Bazley's bounds for two charged anyons with statistics parameter 1/3 in a trap

Two anyons in a plane gain the phase exp(iπα), α = 1/3, on exchange, and their wavefunction vanishes at contact. They have H = ½(p₁² + p₂² + r₁² + r₂²) + V in oscillator units, with V = 5/r at distance r. E is the second level with relative angular momentum 2 + α and an unexcited centre of mass.

Bounds are rounded outwards (lower ones down, upper ones up). Gaps and other percentages come from the printed numbers.

Write the state as f(r) times the free r^(7/3) exp(−r²/4). On f, H = 13/3 + K + V, and means ⟨…⟩ have the weight r^(17/3) exp(−r²/2). Here Krᵏ = k rᵏ − k(k + 14/3) rᵏ⁻², so Kr² = −40/3 + 2r² and Kr⁴ = −(104/3)r² + 4r⁴. ⟨Krᵏ⟩ = 0 and ⟨r⟩ = μ = √2 Γ(23/6)/Γ(10/3) ≈ 2.487298 give ⟨r⁻¹⟩ = (3/17)μ, ⟨r²⟩ = 20/3, ⟨r³⟩ = (23/3)μ, ⟨r⁴⟩ = 520/9, ⟨r⁵⟩ = (667/9)μ, ⟨r⁶⟩ = 16640/27, ⟨r⁷⟩ = (23345/27)μ, ⟨r⁸⟩ = 632320/81 and ⟨r⁹⟩ = (957145/81)μ.

K has eigenfunctions f₀ = 1, f₁ = 1 − (3/20)r² and f₂ = 1 − (3/10)r² + (9/520)r⁴, at 0, 2 and 4, and ⟨f₁²⟩ = ⟨1 − (3/10)r² + (9/400)r⁴⟩ = 1 − 2 + 13/10 = 3/10 and ⟨f₂²⟩ = ⟨1 − (3/5)r² + (81/650)r⁴ − (27/2600)r⁶ + (81/270400)r⁸⟩ = 1 − 4 + 36/5 − 32/5 + 152/65 = 9/65. If P projects on the first n, Schwarz's inequality gives Bazley's V ≥ P(PV⁻¹P)⁻¹P. K plus this smaller operator is an n × n matrix with all other levels untouched, so its levels are lower bounds. V⁻¹ = r/5 needs
⟨f₀|r|f₀⟩ = ⟨r⟩ = μ
⟨f₀|r|f₁⟩ = ⟨r − (3/20)r³⟩ = μ − (23/20)μ = −(3/20)μ
⟨f₁|r|f₁⟩ = ⟨r − (3/10)r³ + (9/400)r⁵⟩ = μ − (23/10)μ + (667/400)μ = (147/400)μ
⟨f₀|r|f₂⟩ = ⟨r − (3/10)r³ + (9/520)r⁵⟩ = μ − (23/10)μ + (667/520)μ = −(9/520)μ
⟨f₁|r|f₂⟩ = ⟨r − (9/20)r³ + (81/1300)r⁵ − (27/10400)r⁷⟩ = μ − (69/20)μ + (6003/1300)μ − (4669/2080)μ = −(801/10400)μ
⟨f₂|r|f₂⟩ = ⟨r − (3/5)r³ + (81/650)r⁵ − (27/2600)r⁷ + (81/270400)r⁹⟩ = μ − (23/5)μ + (6003/650)μ − (4669/520)μ + (191429/54080)μ = (53073/270400)μ.
Normalized, V⁻¹ ≈ [[0.4975, −0.1362, −0.02314], [−0.1362, 0.6094, −0.1880], [−0.02314, −0.1880, 0.7052]], which is inverted before rounding.
For n = 2, inverting and adding K gives [[2.141, 0.479], [0.479, 3.748]], with second eigenvalue 2.9445 + √(0.8035² + 0.479²) ≈ 3.880 < 4, so E − 13/3 ≥ 3.879.
For n = 3, inverting and adding K gives [[2.172, 0.553, 0.219], [0.553, 3.929, 0.532], [0.219, 0.532, 5.567]], with second eigenvalue 3.893 < 6, so E − 13/3 ≥ 3.893.

From above, ⟨1/r − (3/20)r⟩ = (3/17)μ − (3/20)μ = (9/340)μ and ⟨1/r − (3/10)r + (9/400)r³⟩ = (3/17)μ − (3/10)μ + (69/400)μ = (333/6800)μ give the Ritz matrix [[2.195, 0.601], [0.601, 4.030]], with second eigenvalue 3.1125 + √(0.9175² + 0.601²) ≈ 4.209. Here are the bounds on E − 13/3, with gaps relative to V's shift of this level, about 1.90.
n | lower | upper | gap
2 | 3.879 | 4.210 | 17%
3 | 3.893 | 3.910 | 0.89%
4 | 3.8975 | 3.9041 | 0.35%
8 | 3.90103 | 3.90188 | 0.045%
16 | 3.90159 | 3.90171 | 0.0063%
32 | 3.901675 | 3.901691 | 0.00084%
The last step divides the gap by 0.0063/0.00084 ≈ 7.5 ≈ 2^2.9, and 88% of the rest is the lower bound's, measured from the middle of the final enclosure. Even functions miss the cusp f′(0)/f(0) = 15/17. Inner projections and Rayleigh–Ritz on 6 powers of r, odd ones included (20 ms), give 3.90168910223 ≤ E − 13/3 ≤ 3.90168910282. Altogether 8.23502243556 ≤ E ≤ 8.23502243616.